Saturation field of competing exchange on the square-hexagon-dodecagon lattice, J = (1, 0.4, −2)

Spins 1/2 sit on the infinite square-hexagon-dodecagon lattice (4.6.12). Its 2D cell has twelve sites (A1 to A12), and A10(−1,1) is A10 shifted by (−1,1) cells. Each cell's 18 bonds form three symmetry classes:
class 1, J₁ = 1: A1–A4, A2–A3, A5–A6, A7–A9, A8–A11, A10–A12 (making dimers)
class 2, J₂ = 0.4: A1–A2, A3–A4, A5–A11, A6–A8, A7–A10, A9–A12 (making dimers)
class 3, J₃ = −2: A1–A5, A2–A10(−1,1), A3–A8(0,1), A4–A9, A6–A7, A11–A12(−1,0) (making dimers)
H = Σ J Sᵢ·Sⱼ − h Σ Sᶻᵢ counts each bond once, with ħ = 1. Bound h*, the least h at which the fully polarized state is a ground state.

Bounds are rounded outwards (lower ones down, upper ones up), and a tiny safety margin can shift even round values. Gaps come from the printed bounds.

Let p₁, p₂, p₃ average the singlet projector Π = 1/4 − S·S by class, and n average ν = 1/2 − Sᶻ. A cell's energy exceeds the polarized state's by −6p₁ − 2.4 p₂ + 12p₃ + 12hn. Since 0 ≤ Πᵢⱼ ≤ νᵢ + νⱼ, and the antiferromagnetic couplings sum to 1.4 at A1, h* ≤ 1.4.

Give a magnon, or one flipped spin, the amplitudes u = −3, 3, 3, −3, −5, 7, 7, −5, −5, −5, 7, 7 on A1, A2, A3, A4, A5, A6, A7, A8, A9, A10, A11, A12, changing sign with each step along the second axis. A bond's Π is then (Δu)²/2, and by class Σ(Δu)² is 4 × 12² = 576, 2 × 6² + 4 × 12² = 648 and 4 × 2² = 16. So h* ≥ (576 + 0.4 × 648 − 2 × 16)/(2 × 332) = 502/415 > 1.209.

This optimized state lies below the polarized one for h under its entry, by interval arithmetic.
state | h* ≥
one magnon, with Bloch phases (120°, −120°) per cell | 1.222
A search for compact bound states of two, three or four magnons found none that beats one magnon.

Spread the coefficients of −6p₁ − 2.4 p₂ + 12p₃ + 12hn over a cluster to make an operator W, perhaps with added terms whose weights cancel over equivalent places. If W ≥ 0, then summing its symmetry copies shows that no state lies below the polarized one, so h* ≤ h. Here are two of 24 clusters tried with tuned weights, each the best trade-off of bound and simplicity in its size range:
I, a class-3 bond with two of its four neighbours and two further sites: A1, A5, A2, A11, A3, A8
II, a class-1 bond with two of its four neighbours and four further sites: A1, A4, A5, A9, A6, A7, A11, A12
The table has the best h at which a search by Newton's method certified each, to 0.001, with the number of free weights in brackets.
cluster | sites | equal weights | tuned weights | added pair terms | added three-site terms | gap relative to 1.222 | seconds
I | 6 | 1.704 | 1.401 (2) | none free | none free | 15% | 0.9
II | 8 | 1.351 | 1.223 (5) | 1.223 (15) | 1.223 (41) | 0.082% | 0.7

At h = 1.23, number the sites of II from 1 to 8 and share out these weights evenly:
Π, class 1, total −6: −2 over 1–2; −4 over 3–5, 4–6
Π, class 2, total −2.4: −2.4 over 3–7, 4–8
Π, class 3, total 12: 8 over 1–3, 2–4; 4 over 5–6
ν, total 14.76: 3.3 over 1, 2; 5.7 over 3, 4; 3.3 over 5, 6; 2.46 over 7, 8
With 1 to 6 flipped spins, W's lowest levels are 0.0096, 0.17, 0.67, 1.7, 2.7, 6.3, and no other sector of flipped spins goes below the least of them. Interval Cholesky factorization proves W ≥ 0.0095 outside the polarized state, where it vanishes, so h* ≤ 1.23. The table's 1.223 comes from a separate certificate at that h, with the weights tuned to seven decimals.

The best upper bound is the table's entry for II with tuned weights, whose certificate isn't printed. So 1.222 ≤ h* ≤ 1.223. The two sides are only 0.001 apart.